Onsager's lower bound for Ba⁹⁺

Ba⁹⁺ (silver-like barium) has 47 electrons and a fixed nucleus, with H = Σᵢ(−½∇ᵢ² − 56/rᵢ) + W (continuum, nonrelativistic, atomic units), where W sums 1/rᵢⱼ over 1081 pairs. Bound its lowest energy E by replacing W with a one-electron potential.

Bounds are rounded outwards (lower ones down, upper ones up). Gaps and percentages come from the printed numbers.

The Hartree–Fock determinant [Kr] 4d¹⁰ 5s ²S gives E ≤ −7864. Its repulsion, 2685, is a spherical Hartree energy of 2871 less X = 186 for exchange and self-interaction. Dropping W leaves hydrogenic shells with 2, 8, 18 and 19 electrons, so E ≥ −56²(2/2 + 8/8 + 18/18 + 19/32) = −11270.

Smear each electron into a unit cloud ∝ exp(−|x − xᵢ|²/s²). By Newton's theorem two clouds repel by at most 1/rᵢⱼ, and the 47 clouds minus any screening charge σ have positive Coulomb energy, a square that we drop. If σ is a sum of Gaussians with charges q and radii a,

W ≥ Σᵢu(rᵢ) − D,  u(r) = Σq erf(r/√(a² + s²))/r − 1/(√(2π)s),  D = ΣΣqq′/√(π(a² + a′²)).

The electrons are now independent, so E is at least the sum of the 47 lowest levels of −½∇² − 56/r + u, less D. One Gaussian, with q = 37.9, a = 0.23 and s = 0.073, makes u = 37.9 erf(r/√0.058229)/r − 1/(0.073√(2π)) and D = 37.9²/(0.23√(2π)) ≤ 2491.50. Sturm counts bound the levels from below, per electron: 1s² −1397.21, 2s² −232.81, 2p⁶ −229.41, 3s² −53.73, 3p⁶ −49.43, 3d¹⁰ −39.49, 4s² −24.59, 4p⁶ −22.97, 4d¹⁰ −19.79, 5s −16.01, so E ≥ −5836.35 − 2491.50 ≥ −8328.

Mean radii run from 0.027 to 1.5, so let each electron take, at each r, the allowed s that makes u largest. Each row refits the parameters (the first four rows start from the later ones), and its gap is measured from −7864.

Gaussians in σ | total charge | allowed widths | E ≥ | gap | gap/X | seconds
1 | 37.9 | 0.073 | −8328 | 464 | 2.49 | 0.5
4 | 46.6 | 0.062 | −8204 | 340 | 1.83 | 0.6
4 | 46.8 | 0.037, 0.12 | −8098 | 234 | 1.26 | 0.8
4 | 46.88 | 0.032, 0.075, 0.2 | −8067 | 203 | 1.09 | 0.8
1 | 36.8 | all | −8228 | 364 | 1.96 | 0.3
2 | 44.4 | all | −8063 | 199 | 1.07 | 0.4
3 | 46.4 | all | −8042 | 178 | 0.957 | 1
4 | 46.7 | all | −8040 | 176 | 0.946 | 2

Of the first row's gap, more Gaussians alone remove 27%, free widths alone 22%, and both 62%.

With the single width 0.062, (q, a) = (1.1, 0.064), (6.2, 0.089), (17.3, 0.21), (22, 0.64) gives D ≤ 2667.02 and, per electron, the lower bounds 1s² −1371.04, 2s² −221.49, 2p⁶ −214.63, 3s² −53.06, 3p⁶ −48.63, 3d¹⁰ −38.61, 4s² −18.22, 4p⁶ −16.54, 4d¹⁰ −13.30, 5s −11.10, so E ≥ −5536.62 − 2667.02 ≥ −8204.

The last row's (q, a) = (1.8, 0.027), (6, 0.079), (16.9, 0.21), (22, 0.64) gives D ≤ 2815.58 (the unrounded sum of self-energies near 47.9, 182, 543, 302 and cross terms near 146, 162, 69.8, 510, 231, 623). At a few radii, with one term for each Gaussian and the smeared electron's self-energy last, adding the terms as rounded:

r | best s | u(r) | screened charge 56 − ru
0.02 | 0.020 | 54 + 81 + 90 + 39 − 20 = 244 | 51.1
0.05 | 0.029 | 33.3 + 71.9 + 88.3 + 38.7 − 13.8 = 218.4 | 45.1
0.1 | 0.044 | 17.9 + 52.9 + 82.8 + 38.4 − 9.1 = 182.9 | 37.7
0.2 | 0.073 | 9.0 + 29.7 + 67.3 + 37.3 − 5.5 = 137.8 | 28.4
0.5 | 0.17 | 3.60 + 12.00 + 33.50 + 31.43 − 2.35 = 78.18 | 16.9
1 | 0.34 | 1.80 + 6.00 + 16.89 + 20.88 − 1.17 = 44.40 | 11.6
2 | 0.82 | 0.90 + 3.00 + 8.44 + 10.93 − 0.49 = 22.78 | 10.4

Its lowest levels, beside those of the bare nucleus:

subshell | electrons | −56²/2n² | level ≥ | running sum
1s | 2 | −1568 | −1330.05 | −2660.10
2s | 2 | −392 | −212.01 | −3084.12
2p | 6 | −392 | −201.56 | −4293.48
3s | 2 | −174 | −49.83 | −4393.14
3p | 6 | −174 | −45.15 | −4664.04
3d | 10 | −174 | −36.16 | −5025.64
4s | 2 | −98.0 | −14.04 | −5053.72
4p | 6 | −98.0 | −12.26 | −5127.28
4d | 10 | −98.0 | −9.06 | −5217.88
5s | 1 | −62.7 | −5.68 | −5223.56

So E ≥ −5223.56 − 2815.58 ≥ −8040, and the gap of 176 is 2.2% of the upper bound's size and 6.6% of the repulsion. Deleting each Gaussian in turn, without refitting, costs 51, 248, 734 and 346.

Evaluating each step in the determinant splits the gap (uncertified):

source | first row | last row
smearing | 198 | 77
square: clouds about their mean | 140 | 96
square: that mean minus σ | 109 | 1
the rest: orbital relaxation, mesh and rounding | 17 | 2

The hole energy, u minus the potential of σ, stands in for exchange. Per electron:

orbital | ⟨r⟩ | s there | exchange | hole energy | ratio
1s | 0.027 | 0.022 | −19.4 | −29.4 | 1.5
2s | 0.12 | 0.050 | −7.72 | −13.5 | 1.7
2p | 0.099 | 0.044 | −7.62 | −15.0 | 2.0
3s | 0.31 | 0.11 | −3.65 | −6.59 | 1.8
3p | 0.30 | 0.10 | −3.50 | −6.87 | 2.0
3d | 0.27 | 0.093 | −3.27 | −7.16 | 2.2
4s | 0.70 | 0.23 | −1.66 | −3.06 | 1.8
4p | 0.72 | 0.24 | −1.51 | −3.00 | 2.0
4d | 0.78 | 0.26 | −1.19 | −2.77 | 2.3
5s | 1.5 | 0.57 | −0.440 | −1.21 | 2.8

Summed over the determinant's electrons, hole energies overshoot exchange by 20, 56, 65, 28 and 0.77 in shells n = 1, 2, 3, 4 and 5. The gap is 34 times the 5s orbital's binding energy, 5.14, far too coarse for ionization energies.